Random isotopes in a harmonic Laves graph: the zero-point energy

Atoms of mass 1 on the infinite Laves graph (the cubic (10,3)-a net) have one displacement x each. A site has 3 neighbours. A bond costs ½K(x_i − x_j)², with K = 1, and each site has a tether x². Independently, with probability 1/4, each atom has its mass multiplied by 1/2.
Bound the quantum ground-state energy per atom, e, with ħ = 1.

Bounds and ranges, including those in percent, are rounded outwards (lower ends down, upper ends up). Gaps and other percentages come from the printed bounds.

Let ξ = 1 or 2 be the factor on an atom's inverse mass, so that ξ_k = ⟨ξᵏ⟩ = 5/4, 7/4, 11/4, 19/4, 35/4. With D the force-constant matrix in mass-weighted coordinates, e = ½ tr √D per atom. This is 1.100062 to 1.100063 if every ξ = 1, and 1.555723 to 1.555724 if every ξ = 2. It is jointly concave in the ξ's and, as a trace norm, jointly convex in their square roots. By Jensen's inequality, the uniform crystal with ξ = 5/4 gives e ≤ 1.2300, and that with ξ = 1.217 ≤ ⟨√ξ⟩² gives e ≥ 1.2135. The latter is also the energy of two pure domains, up to rounding.

At most μ₀ = 1 mode per atom can have ω > 0. The moments μ_k = tr Dᵏ per atom are sums over closed walks on the atoms. Staying has the weight 5/m, and stepping along a bond −K/m. Using one atom j times brings a factor ξ_j:
μ₁ = 5ξ₁ = 25/4
μ₂ = 25ξ₂ + 3ξ₁² = 775/16
μ₃ = 125ξ₃ + 45ξ₁ξ₂ = 7075/16
μ₄ = 625ξ₄ + 300ξ₁ξ₃ + 153ξ₂² + 12ξ₁²ξ₂ = 36011/8
μ₅ = 3125ξ₅ + 1875ξ₁ξ₄ + 1950ξ₂ξ₃ + 150ξ₁²ξ₃ + 150ξ₁ξ₂² = 785275/16

Now 2e sums ω over the modes, and μ_k sums ω²ᵏ. By Hölder's inequality, e ≤ ½√(μ₀μ₁) ≤ 1.2500 and e ≥ ½√(μ₁³/μ₂) ≥ 1.1225. Polynomials that are nonnegative for ω ≥ 0 and have no odd power beyond ω, summed over the modes, do better:
(ω − 2)²(ω − 3)²(ω² + 10ω + 31) = ω⁶ − 32ω⁴ + 583ω² − 1500ω + 1116 ≥ 0, so 3000e ≤ 1116μ₀ + 583μ₁ − 32μ₂ + μ₃, or e ≤ 1.2174.
ω(ω − 3)⁴(ω³ + 12ω² + 52.2ω + 86.4) = ω⁸ − 37.8ω⁶ + 567ω⁴ − 5103ω² + 6998.4ω ≥ 0, so 13996.8e ≥ 5103μ₁ − 567μ₂ + 37.8μ₃ − μ₄, or e ≥ 1.1890.

Such polynomials with n double roots need the moments up to μ_2n, and the best roots are Gauss nodes. The moments are exact, from an expansion in the fluctuations of ξ with the listed number of terms.
n | μ_2n/μ_(2n−1) | terms | e ≥ | e ≤ | gap/upper bound | seconds from n − 1 to n
2 | 10.2 | 134 | 1.2029 | 1.2164 | 1.1% | 0.003
3 | 11.4 | 624 | 1.21230 | 1.21443 | 0.18% | 0.004
4 | 12.0 | 2796 | 1.21394 | 1.21425 | 0.026% | 0.009
5 | 12.3 | 12142 | 1.214177 | 1.214228 | 0.0042% | 0.03
6 | 12.6 | 51952 | 1.214215 | 1.214225 | 0.00082% | 0.1
In all, 1.214215 ≤ e ≤ 1.214225.

The random mixture lies 0.019% to 0.021% above two pure domains, so zero-point motion strictly favours demixing. At other probabilities, with n = 8:
probability | μ₁ | μ₂ | e ≥ | e ≤ | excess over domains
0.1 | 5.5 | 36.13 | 1.145746 | 1.145747 | 0.010% to 0.011%
0.5 | 7.5 | 69.25 | 1.328222 | 1.328223 | 0.024% to 0.025%
0.75 | 8.75 | 90.4375 | 1.442055 | 1.442056 | 0.017% to 0.018%
0.9 | 9.5 | 103.33 | 1.510276 | 1.510277 | 0.007% to 0.008%